Blume–Emery–Griffiths model on the centred square lattice, with J₁, J₂′, K₁ and D

The infinite centred square lattice consists of the integer points (x, y), of type A where x + y is even and B where it is odd, with metric R² = x² + y². Each site has a spin S = 0 or ±1, and H = Σ J SᵢSⱼ + Σ K Sᵢ²Sⱼ² + Σ D Sᵢ², counting each pair once, with couplings labelled by symmetry class.

class | R² | example | pairs per site
1 | 1 | (0,0) to (1,0), A–B | 2
2′ | 2 | (1,0) to (0,1), B–B | 1

Bound the ground-state energy per site, E₀, for (J₁, J₂′, K₁, D) = (4, 3, 2, 7), (3, 3, 1, 4), (3, −1, 1, 1) and (12, −2, 13, 3).

With spatial averages Q = ⟨S²⟩, C = ⟨SᵢSⱼ⟩ and X = ⟨Sᵢ²Sⱼ²⟩, the energy per site is E = 2J₁C₁ + J₂′C₂′ + 2K₁X₁ + (1/2)DQ_A + (1/2)DQ_B. An inequality that holds in every state of a small cluster can be averaged over all the cluster's symmetry images. That makes it a linear constraint on these moments in any configuration, periodic or not. Below, a, b, c, … are the values on a cluster's sites, in order, and brackets give the classes of their pairs. Each step adds a constraint that the last optimum violates, and minimizes E again. The steps were picked from a wider search, with the final certificate known.

For (4, 3, 2, 7), E = (7/2)Q_A + (7/2)Q_B + 8C₁ + 3C₂′ + 4X₁. Term by term, E ≥ −11 at the moments (Q_A, Q_B, C₁, C₂′, X₁) = (0, 0, −1, −1, 0).
On the pair a (0,0), b (1,0) [types AB; in class 1], ab + a²b² ≥ 0 in all 3² states, so L₁ = C₁ + X₁ ≥ 0. It was −1 at the last optimum; now linear programming gives E ≥ −7 at (0, 0, −1, −1, 1).
On the sites of L₁, b² − a²b² ≥ 0 in all 3² states, so L₂ = Q_B − X₁ ≥ 0. It was −1; now E ≥ −7/2 at (0, 1, −1, −1, 1).
On the sites of L₁, a² − a²b² ≥ 0 in all 3² states, so L₃ = Q_A − X₁ ≥ 0. It was −1; now E ≥ −3 at (0, 0, 0, −1, 0).
On (1,0), (0,1) [types BB; in class 2′], a² + b² + 2ab ≥ 0 in all 3² states, so L₄ = Q_B + C₂′ ≥ 0. It was −1; now E ≥ 0 at (0, 0, 0, 0, 0).
The certificate is E = 8L₁ + (1/2)L₂ + (7/2)L₃ + 3L₄, in which no term is negative. From above, a search of periodic cells suggests S = 0 everywhere. Per cell SᵢSⱼ sums to 0 over 4 and 0 over 2 pairs, which matches the optimum, so E₀ = 0.
Relative to the ordering energy (a uniformly random configuration’s energy minus this one’s), 58/9, the gap went 171%, 109%, 54%, 47%, 0, and dropping one constraint reopens it to 124% (L₁), 7.8% (L₂), 54% (L₃) or 47% (L₄). For general couplings the multipliers are 2J₁ on L₁, (D − 2J₂′)/2 on L₂, (4J₁ + 2J₂′ − 4K₁ − D)/2 on L₃, J₂′ on L₄ and 2K₁ + D − 2J₁ − J₂′ on Q_A. Varying J₂′ alone, the proof holds for 0 ≤ J₂′ ≤ 3.

For (3, 3, 1, 4), E = 2Q_A + 2Q_B + 6C₁ + 3C₂′ + 2X₁. With L₁ to L₄, E ≥ −3 at (1, 1, −1, −1, 1).
On the right triangle a (0,0), b (1,0), c (0,1) [types ABB; ab, ac in class 1; bc in 2′], 2a² + b² + c² + 2ab + 2ac + 2bc − a²b² − a²c² ≥ 0 in all 3³ states, so L₅ = Q_A + Q_B + 2C₁ + C₂′ − X₁ ≥ 0. It was −2; now E ≥ −1 at (0, 1, 0, −1, 0).
The certificate is E + 1 = (10/3)L₁ + (2/3)L₄ + (4/3)L₅ + (2/3)Q_A + (1 + C₂′). Take S = −1 at (1,0); S = +1 at (0,1); otherwise S = 0, with periods (2,0), (0,2) (4-site √2×√2 cell). Per cell SᵢSⱼ sums to 0 over 8 and −4 over 4 pairs, which matches the optimum, so E₀ = −1.
Relative to the ordering energy, 32/9 + 1 = 41/9, the gap went 44%, 0, and dropping one constraint reopens it to 22% (L₁) or 44% (L₅). Dropping just L₄ costs nothing. The simpler choice of S = 0 everywhere has moments (0, 0, 0, 0, 0), so the certificate's nonzero term is 1 + C₂′ = 1, and it lies 1 above the lower bound.

For (3, −1, 1, 1), E = (1/2)Q_A + (1/2)Q_B + 6C₁ − C₂′ + 2X₁. With L₁ to L₅, E ≥ −4 at (1, 1, −1, 1, 1).
The certificate is E + 4 = 3L₁ + (1/2)L₂ + (1/2)L₃ + 3(1 + C₁) + (1 − C₂′). Take S = −1 on type A and S = +1 on type B. Per cell SᵢSⱼ sums to −4 over 4 and 2 over 2 pairs, which matches the optimum, so E₀ = −4.
Relative to the ordering energy, 14/9 + 4 = 50/9, dropping one constraint reopens the gap to 45% (L₁). Dropping just L₂ or L₃ costs nothing. For general couplings the multipliers are 2K₁ + D on L₁, D/2 on L₂, D/2 on L₃, 2J₁ − 2K₁ − D on (1 + C₁) and −J₂′ on (1 − C₂′). Varying D alone, the proof holds for 0 ≤ D ≤ 4.

For (12, −2, 13, 3), E = (3/2)Q_A + (3/2)Q_B + 24C₁ − 2C₂′ + 26X₁. With L₁ to L₅, E ≥ −2 at (0, 0, 0, 1, 0).
On the sites of L₄, the integer N = a−b has ⟨N⟩ = 0 and ⟨N²⟩ = 2Q_B − 2C₂′, so N(N−1) ≥ 0 gives L₆ = Q_B − C₂′ ≥ 0. It was −1; now E ≥ −1/2 at (0, 1, 0, 1, 0).
The certificate is E + 1/2 = 24L₁ + (3/2)L₆ + (3/2)Q_A + (1/2)(1 − C₂′) + 2X₁. Take S = 0 on type A and S = −1 on type B. Per cell SᵢSⱼ sums to 0 over 4 and 2 over 2 pairs, which matches the optimum, so E₀ = −1/2.
Relative to the ordering energy, 122/9 + 1/2 = 253/18, the gap went 11%, 0, and dropping one constraint reopens it to 171% (L₁) or 11% (L₆). As Q_B = 1 + L₆ − (1 − C₂′), and Q_B ≤ 1 always, any configuration within ε of E₀ has 1 − 2ε ≤ Q_B ≤ 1.

The searches whose results were kept took 0.2 s.